Ground-state bootstrap of coupled anharmonic modes

On the whole of ℝ⁴, with ħ = 1, H = 0.5p_x² + 0.5p_y² + p_z² + 0.5p_w² + V and
  V = 2x² + 0.5x⁴ + y² + y⁴ − 2z² + 0.5z⁴ + 0.5w² + 0.25w⁴ + 0.5yw² + 0.1y²w² + 0.25xyz².
Bound the ground energy E₀ on both sides.

Bounds, including derived ones, are rounded outwards (lower ones down, upper ones up). Widths, growth factors and percentages come from the printed numbers.

The ground state is invariant under w → −w and z → −z. The partial derivatives of V are
  V_x = 2x³ + 0.25yz² + 4x
  V_y = 0.25xz² + 4y³ + 0.2yw² + 0.5w² + 2y
  V_z = 0.5xyz + 2z³ − 4z
  V_w = 0.2y²w + w³ + yw + w
Stationarity, ⟨[H, O]⟩ = 0, gives
  O = xp_x: ⟨p_x²⟩ = 2⟨x⁴⟩ + 0.25⟨xyz²⟩ + 4⟨x²⟩
  O = yp_y: ⟨p_y²⟩ = 0.25⟨xyz²⟩ + 4⟨y⁴⟩ + 0.2⟨y²w²⟩ + 0.5⟨yw²⟩ + 2⟨y²⟩
  O = zp_z: ⟨p_z²⟩ = 0.25⟨xyz²⟩ + ⟨z⁴⟩ − 2⟨z²⟩
  O = wp_w: ⟨p_w²⟩ = 0.2⟨y²w²⟩ + ⟨w⁴⟩ + ⟨yw²⟩ + ⟨w²⟩
  O = p_x: 2⟨x³⟩ + 0.25⟨yz²⟩ + 4⟨x⟩ = 0
  O = p_y: 0.25⟨xz²⟩ + 4⟨y³⟩ + 0.2⟨yw²⟩ + 0.5⟨w²⟩ + 2⟨y⟩ = 0
So E₀ = ⟨ε⟩, with ε = 1.5x⁴ + 0.75xyz² + 3y⁴ + 0.3y²w² + 1.5z⁴ + 0.75w⁴ + 1.25yw² + 4x² + 2y² − 4z² + w².

Every state has ⟨O†O⟩ ≥ 0, and the ground state also has ⟨O†[H, O]⟩ ≥ 0, as O cannot lower its energy. For O = ∂_x + W, with a polynomial W, these are ⟨P⟩ ≥ 0 and ⟨N⟩ ≥ 0, where
  P = xV_x + W² − W_x, N = ½V_xx − 2WV_x + 0.5W_x² + 0.5W_y² + W_z² + 0.5W_w², and likewise in the other variables, with their own ⟨p²⟩ from above as the first term of P.

From below:
  O = ∂_x + 2.1x + 0.1y: P₁ = 2x⁴ + 0.25xyz² + 8.41x² + 0.42xy + 0.01y² − 2.1
  O = ∂_y + 0.1x + 1.8y − 0.1y² + 0.3w²: P₂ = 0.25xyz² + 4.01y⁴ + 0.14y²w² + 0.09w⁴ − 0.02xy² + 0.06xw² − 0.36y³ + 1.58yw² + 0.01x² + 0.36xy + 5.24y² + 0.2y − 1.8
  O = ∂_z + 0.2z: P₃ = 0.25xyz² + z⁴ − 1.96z² − 0.2
  O = ∂_w + 1.2w: P₄ = 0.2y²w² + w⁴ + yw² + 2.44w² − 1.2
  ε − 0.5P₁ − 0.5P₂ − P₃ − 0.5P₄ = 0.5x⁴ + 0.25xyz² + 0.995y⁴ + 0.13y²w² + 0.5z⁴ + 0.205w⁴ + 0.01xy² − 0.03xw² + 0.18y³ − 0.04yw² − 0.21x² − 0.39xy − 0.625y² − 2.04z² − 0.22w² − 0.1y + 2.75
This equals 0.4 + vᵀGv, where the positive pivots of G's Gaussian elimination show that it is a sum of squares:
  v = (w², z², y², xy, x², y, x, 1), G = [0.205, 0, 0.065, 0, 0, −0.02, −0.015, −0.11; 0, 0.5, 0, 0.125, 0, 0, 0, −1.02; 0.065, 0, 0.995, 0, −0.09, 0.09, 0.015, −0.35; 0, 0.125, 0, 0.18, 0, −0.01, −0.032, −0.23; 0, 0, −0.09, 0, 0.5, 0.032, 0, −0.13; −0.02, 0, 0.09, −0.01, 0.032, 0.075, 0.035, −0.05; −0.015, 0, 0.015, −0.032, 0, 0.035, 0.05, 0; −0.11, −1.02, −0.35, −0.23, −0.13, −0.05, 0, 2.35], pivots ≈ 0.21, 0.50, 0.97, 0.15, 0.49, 0.059, 0.027, 0.044
Hence E₀ ≥ 0.4.

From above:
  O = ∂_x + 2.4x: N₅ = −9.6x⁴ − 1.2xyz² − 16.2x² + 4.88
  O = ∂_y + 2.7y: N₆ = −1.35xyz² − 21.6y⁴ − 1.08y²w² − 2.7yw² − 4.8y² + 0.1w² + 4.645
  O = ∂_z + 1.2z: N₇ = −1.2xyz² − 4.8z⁴ + 0.25xy + 12.6z² − 0.56
  O = ∂_w + 1.7w: N₈ = −0.68y²w² − 3.4w⁴ − 3.4yw² + 0.1y² − 1.9w² + 0.5y + 1.945
  −ε − 0.23N₅ − 0.21N₆ − 0.32N₇ − 0.32N₈ − 0.01V_y = 0.708x⁴ + 0.1935xyz² + 1.536y⁴ + 0.1444y²w² + 0.036z⁴ + 0.338w⁴ − 0.0025xz² − 0.04y³ + 0.403yw² − 0.274x² − 0.08xy − 1.024y² − 0.032z² − 0.418w² − 0.18y − 2.54105
This equals −2.96 + vᵀGv:
  v = (w², z², y², xy, x², y, x, 1), G = [0.338, 0, 0.0722, 0, 0, 0.2015, 0, −0.209; 0, 0.036, 0, 0.09675, 0, 0, −0.00125, −0.016; 0.0722, 0, 1.536, 0, −0.16, −0.02, 0, −0.58; 0, 0.09675, 0, 0.32, 0, 0, 0.014, −0.04; 0, 0, −0.16, 0, 0.708, −0.014, 0, −0.15; 0.2015, 0, −0.02, 0, −0.014, 0.136, 0, −0.09; 0, −0.00125, 0, 0.014, 0, 0, 0.026, 0; −0.209, −0.016, −0.58, −0.04, −0.15, −0.09, 0, 0.41895], pivots ≈ 0.34, 0.036, 1.5, 0.060, 0.69, 0.013, 0.021, 0.029
Hence E₀ ≤ 2.96.

Give weight 1 to x, y, z and w and weight 2 to each momentum. Both conditions, for all O up to a total weight, and stationarity, for products of two such O, form a semidefinite program in the moments. Its least and greatest ⟨H⟩ bound E₀, and its duals are checked exactly. The width between the bounds is relative to the zero-point energy, E₀ − min V ≈ 4.03.

constraints | free moments | lower | upper | width | seconds
⟨V⟩ with position moments only | 29 | −2.0001 | none | — | 0.04
weight 2, without ⟨O†[H, O]⟩ ≥ 0 | 26 | 0.51 | none | — | 0.05
weight 2 (19 operators) | 40 | 0.51 | 2.86 | 0.58 | 0.07
weight 3 (55 operators) | 140 | 1.932 | 2.41 | 0.12 | 1
weight 4 (140 operators) | 332 | 2.0268 | 2.21 | 0.045 | 41

Trial states give E₀ ≤ 2.0328 (Hartree product) and E₀ ≤ 2.0287 (15 oscillator states a variable).

With constraints left out at weight 3, each bound's distance from the opposite end of the best interval, [2.0268, 2.0287], grows by the factor in brackets:

restriction | lower | upper
no O above weight 2 mixes three variables | 1.929 (×1.0) | 2.41 (×1.0)
⟨O†O⟩ only without momenta | −0.78 (×29) | 2.75 (×1.9)
⟨O†O⟩ only to weight 2 | 0.51 (×16) | 2.81 (×2.0)

The same constraints bound other means. The further columns are uncertified.

mean of | certified at weight 3 | a loose optimum at weight 2, without ⟨O†[H, O]⟩ ≥ 0 | Hartree product state
x | [−0.0003, 0.0046] | 0.0037 | 0.0022
y | [−0.0430, −0.0339] | −0.039 | −0.038
x² | [0.2172, 0.2197] | 0.24 | 0.22
y² | [0.2298, 0.2370] | 0.28 | 0.23
z² | [0.79, 1.64] | 2.06 | 1.21
w² | [0.3512, 0.3587] | 0.42 | 0.35
xy | [−0.0108, −0.0039] | −0.018 | 0 within 10⁻⁴
z²w² | [0.27, 0.62] | 0.86 | 0.43
y²w² | [0.081, 0.094] | 0.12 | 0.083

O = z − 0.01xyz has zero mean, ⟨O[H, O]⟩ ≤ 1.0003 and ⟨O²⟩ ≥ 0.7981, so E₁ − E₀ ≤ 1.254 (diagonalization gives 0.693). A Gaussian with variances 0.22, 0.23, 0.8 and 0.35, centred at (0, −0.04, 0, 0), gives E₀ ≤ 2.315, above the best upper bound by 7.1% of the zero-point energy. The harmonic approximation min V + ½Σω, with min V ≈ −2 and ω ≈ 1, 1.37, 2.03, 4, gives 2.2, which is provably too high.